XY triangular-lattice fragment of four spins with a mode that reaches three spins

With Pauli matrices X, Y, Z, and no cut-off on the quanta, whose energy is the unit,
H = h + a†a + gV(a + a†), g = 0.5,
h = −0.5(X₁X₂ + Y₁Y₂ + X₂X₃ + Y₂Y₃ + X₂X₄ + Y₂Y₄ + X₃X₄ + Y₃Y₄),
V = X₁ + X₂ + X₄.
Enclose the lowest energy E.

Bounds are rounded outwards (lower ones down, upper ones up). Gaps come from the printed numbers.

h has the lowest level −2.732. With |A|² = A†A, dropping |a + gV|² leaves h − 0.25V² ≥ −4.653, where
V² = 3 + 2(X₁X₂ + X₁X₄ + X₂X₄).
The bound ignores the commutators
C = [h, V] = i(Y₁Z₂ + Z₁Y₂ + Z₂Y₃ + Y₂Z₄ + Z₂Y₄ + Y₃Z₄),
D = [V, C] = 4(Y₁Y₂ − Z₁Z₂ + Y₂Y₄ − Z₂Z₄) + 2(Y₂Y₃ + Y₃Y₄),
C†C = 6 + 2(X₁X₂ + Y₁Y₃ + Y₁Y₄ + Z₁Z₄ + Y₂Y₃ + X₂X₄ + Z₂Z₄ + Y₃Y₄) + 2(Y₁Z₂Y₃Z₄ + Z₁Y₂Y₃Z₄).

Eigenstates have ⟨[H, Va]⟩ = ⟨(C − V)a − gV²⟩ = 0. Adding cg times this and its adjoint turns the square into |a + g(1 − c)V − gcC|², and leaves h − g²[(1 + c²)V² − c(1 − c)D + c²C†C]. Its lowest level, a lower bound on E for any c, is at least −4.579 at c = 0.05, −4.542 at 0.1, −4.539 at 0.15, −4.568 at 0.2 and −4.676 at 0.25 (near the best of eleven values tried, 7 ms in all). For c = 0.15 the operator is
h − 0.255625V² + 0.031875D − 0.005625C†C = −0.800625 − 1.0225(X₁X₂ + X₂X₄) − 0.3725(Y₁Y₂ + Y₂Y₄) − 0.1275Z₁Z₂ − 0.01125(Y₁Y₃ + Y₁Y₄ + Z₁Z₄) − 0.51125X₁X₄ − 0.5(X₂X₃ + X₃X₄) − 0.4475(Y₂Y₃ + Y₃Y₄) − 0.13875Z₂Z₄ − 0.01125(Y₁Z₂Y₃Z₄ + Z₁Y₂Y₃Z₄).

The adiabatic bound works with the coordinate q = (a + a†)/2 instead. The zero-point energy of an oscillator of frequency κ gives a†a ≥ (1 − κ²)q² − (1 − κ)/2, and what is left can be minimized at each q. The lowest level of h + qV is concave in q, so it lies above its chords, and its slope is at most 3 in size. At q = 0, ±0.25, …, ±1.75 it is at least −2.733, −3.16, −3.815, −4.509, −5.221, −5.942, −6.671, −7.403. With κ = 0.1 the worst piece is −2.297 − 2.916q + 0.99q² − 0.45, at q ≈ 1.473, so E ≥ −4.895. A finer and wider grid gives −4.894 at κ = 0.1, and a coherent state at q = 1.4375 gives E ≤ −4.421.

Ritz gives −3.488 with 1 quantum, −3.910 with 2, −4.305 with 4 and −4.4329 with 8. From below, E ≥ x if every 16×16 pivot Fₙ = h + n − x − (n + 1)g²VFₙ₊₁⁻¹V is positive, where a completed square shows Fₙ ≥ n/2 for large n. With that and Ritz at 25 quanta, E is in [−4.4349565, −4.4349564] (40 ms). Relative to the shift from h's level (≈ 1.70) the gaps are 13% (square), 6.1% (commutator) and 27% (adiabatic).

uncertified means | h | V² | D | C†C
lowest level at c = 0 | −2.60 | 8.22 | 7.47 | 8.37
at c = 0.15 | −2.48 | 8.57 | 5.39 | 7.63
Ritz state, with ⟨a†a⟩ ≈ 2.1 | −2.31 | 8.70 | 3.26 | 10.61

As g varies, with the lower bounds on the left:
g | square | commutator (c) | adiabatic (κ) | E | coherent state
0.125 | −2.841 | −2.825 (0.2) | −2.896 (0.75) | [−2.801, −2.800] | −2.732
0.25 | −3.179 | −3.122 (0.2) | −3.308 (0.4) | [−3.040, −3.039] | −2.926
0.375 | −3.774 | −3.676 (0.15) | −3.960 (0.2) | [−3.558, −3.557] | −3.511
0.5 | −4.653 | −4.539 (0.15) | −4.894 (0.1) | [−4.435, −4.434] | −4.421
0.75 | −7.310 | −7.221 (0.05) | −7.643 (0.05) | [−7.158, −7.157] | −7.153
1 | −11.159 | −11.086 (0.05) | −11.554 (0.05) | [−11.058, −11.057] | −11.055